Ground-state bootstrap of a loop of five Josephson junctions

Superconducting islands 1, 2, 3 and 4 and the ground, 0, are joined by the junctions 1–0, 1–2, 2–4 (area 0.75), 3–0 and 3–4. A junction of the default area, 1, has capacitance C and Josephson energy 0.5, in units of e²/2C. H = 4nᵀc⁻¹n + V, where c is the capacitance matrix in units of C, nⱼ = −i ∂/∂φⱼ counts Cooper pairs, with no cut-off, and
  V = −0.5 cos φ₁ − 0.5 cos φ₃ − 0.5 cos(φ₁ − φ₂) − 0.375 cos(φ₂ − φ₄) − 0.5 cos(φ₃ − φ₄).
Bound the ground energy E₀ on both sides.

Bounds, including derived ones, are rounded outwards (lower ones down, upper ones up). Gaps and growth factors come from the printed numbers.

Here c = [2, −1, 0, 0; −1, 1.75, 0, −0.75; 0, 0, 2, −1; 0, −0.75, −1, 1.75], so the charging energy is 3.25n₁² + 5n₁n₂ + 1.5n₁n₃ + 3n₁n₄ + 5n₂² + 3n₂n₃ + 6n₂n₄ + 3.25n₃² + 5n₃n₄ + 5n₄². The ground state is invariant under (φ₁, φ₂, φ₃, φ₄) → (−φ₁, −φ₂, −φ₃, −φ₄) and (φ₁, φ₂, φ₃, φ₄) → (φ₃, φ₄, φ₁, φ₂). For an angle θ, write i[H, θ] = 2κm with [θ, m] = i, and V′ = i[m, V]. The stationarity of m sin tθ is the recursion 2κt⟨m cos tθ m⟩ = ⟨V′ sin tθ⟩ − ½κt³⟨cos tθ⟩. For instance, at t = 1:
  θ = φ₁: κ = 3.25, m = (13n₁ + 10n₂ + 3n₃ + 6n₄)/13, V′ = (13 sin φ₁ + 3 sin φ₃ + 3 sin(φ₁ − φ₂) + 3 sin(φ₂ − φ₄) − 3 sin(φ₃ − φ₄))/26
    ⟨m cos θ m⟩ = (26 − 169⟨cos φ₁⟩ + 6⟨cos φ₂⟩ − 26⟨cos 2φ₁⟩ − 6⟨cos(φ₁ + φ₃)⟩ + 6⟨cos(φ₁ − φ₃)⟩ − 6⟨cos(2φ₁ − φ₂)⟩ − 6⟨cos(φ₁ + φ₂ − φ₄)⟩ + 6⟨cos(φ₁ + φ₃ − φ₄)⟩ − 6⟨cos(φ₁ − φ₃ + φ₄)⟩ + 6⟨cos(φ₁ − φ₂ + φ₄)⟩)/676
  θ = φ₁ − φ₂: κ = 3.25, m = (3n₁ − 10n₂ − 3n₃ − 6n₄)/13, V′ = (3 sin φ₁ − 3 sin φ₃ + 13 sin(φ₁ − φ₂) − 3 sin(φ₂ − φ₄) + 3 sin(φ₃ − φ₄))/26
    ⟨m cos θ m⟩ = (26 + 6⟨cos φ₂⟩ + 6⟨cos(φ₁ − φ₄)⟩ − 169⟨cos(φ₁ − φ₂)⟩ − 6⟨cos(2φ₁ − φ₂)⟩ + 6⟨cos(φ₁ − φ₂ + φ₃)⟩ − 6⟨cos(φ₁ − φ₂ − φ₃)⟩ − 26⟨cos(2φ₁ − 2φ₂)⟩ − 6⟨cos(φ₁ − φ₂ + φ₃ − φ₄)⟩ + 6⟨cos(φ₁ − φ₂ − φ₃ + φ₄)⟩ − 6⟨cos(φ₁ − 2φ₂ + φ₄)⟩)/676

For a real periodic F, H is the local energy ε = (H exp F)/exp F plus a positive form in the operators ∂ⱼ − ∂ⱼF. Take
  F = 0.15 cos φ₁ + 0.15 cos φ₃ + 0.15 cos(φ₁ − φ₂) + 0.1 cos(φ₂ − φ₄) + 0.15 cos(φ₃ − φ₄)
  ∂₁F = −0.15 sin φ₁ − 0.15 sin(φ₁ − φ₂)
  ∂₂F = 0.15 sin(φ₁ − φ₂) − 0.1 sin(φ₂ − φ₄)
  ∂₃F = −0.15 sin φ₃ − 0.15 sin(φ₃ − φ₄)
  ∂₄F = 0.1 sin(φ₂ − φ₄) + 0.15 sin(φ₃ − φ₄)
  ε = (−532 − 40 cos φ₁ − 54 cos φ₂ − 40 cos φ₃ − 54 cos φ₄ + 117 cos 2φ₁ + 54 cos(φ₁ + φ₃) − 48 cos(φ₁ − φ₄) − 54 cos(φ₁ − φ₃) − 40 cos(φ₁ − φ₂) + 80 cos(φ₂ − φ₄) − 48 cos(φ₂ − φ₃) + 117 cos 2φ₃ − 40 cos(φ₃ − φ₄) + 54 cos(2φ₁ − φ₂) + 48 cos(φ₁ + φ₂ − φ₄) − 54 cos(φ₁ + φ₃ − φ₄) + 54 cos(φ₁ − φ₃ + φ₄) − 54 cos(φ₁ − φ₂ + φ₃) − 48 cos(φ₁ − φ₂ + φ₄) + 54 cos(φ₁ − φ₂ − φ₃) − 48 cos(φ₂ + φ₃ − φ₄) + 48 cos(φ₂ − φ₃ − φ₄) + 54 cos(2φ₃ − φ₄) + 117 cos(2φ₁ − 2φ₂) + 54 cos(φ₁ − φ₂ + φ₃ − φ₄) − 54 cos(φ₁ − φ₂ − φ₃ + φ₄) + 48 cos(φ₁ − 2φ₂ + φ₄) + 64 cos(2φ₂ − 2φ₄) + 48 cos(φ₂ + φ₃ − 2φ₄) + 117 cos(2φ₃ − 2φ₄))/3200
A sum of squares proves ε ≥ −0.38, so E₀ ≥ −0.38.

At level L, an operator O combines products of up to L of V's exponentials, and of up to L − 1 with one nⱼ. Every state has ⟨O†O⟩ ≥ 0, and the ground state is stationary and has ⟨O†[H, O]⟩ ≥ 0 too. The least and greatest ⟨H⟩ that they allow bound E₀, by exactly checked semidefinite duals. The gap is from the lower bound to the best trial energy, relative to the energy gained from V, −E₀ ≈ 0.171.

L | operators | lower, from ⟨O†O⟩ alone | lower | upper | gap | seconds
1 | 15 | −0.382 | −0.220 | none | 0.29 | 0.1
2 | 105 | −0.1733 | −0.17095 | 2.736 | 0.0012 | 28

Trial states give E₀ ≤ −0.077 (a product state) and E₀ ≤ −0.17075 (all |nⱼ| ≤ 6). The bootstrap's upper bound can't pass about 0.95, the ground energy with n shifted by (0, 0.5, 0.5, 0), whose commutators are the same. With constraints left out at level 2:

restriction | lower | distance from the best trial energy grows by
only multiples of one term's angle | −0.1748 | ×20
⟨O†[H, O]⟩ ≥ 0 only at level 1, stationarity kept | −0.1728 | ×10
no new operator uses φ₂ − φ₄ | −0.1734 | ×13

The constraints bound other means too. The last two columns are uncertified.

mean of | certified at level 2, with ⟨H⟩ ≤ the trial energy | an optimum of ⟨O†O⟩ ≥ 0 at level 1 | product state
cos φ₁ | [0.1514, 0.1552] | 0.30 | 0.15
cos(φ₁ − φ₂) | [0.1514, 0.1552] | 0.30 | 0.0025
cos(φ₂ − φ₄) | [0.0941, 0.0979] | 0.26 | 0.00027
n₁² | [0.02318, 0.02404] | 0.042 | 0.012

O = −sin φ₁ + sin φ₃ + sin(φ₁ − φ₂) − sin(φ₃ − φ₄) has zero mean, ⟨O[H, O]⟩ ≤ 6.344 and ⟨O²⟩ ≥ 1.901, so E₁ − E₀ ≤ 3.338 (diagonalization gives 3.194). With a flux phase of π on junction 3–4 instead, level 2 and a trial state put E₀ in [−0.16982, −0.16967], higher by at least 0.00093.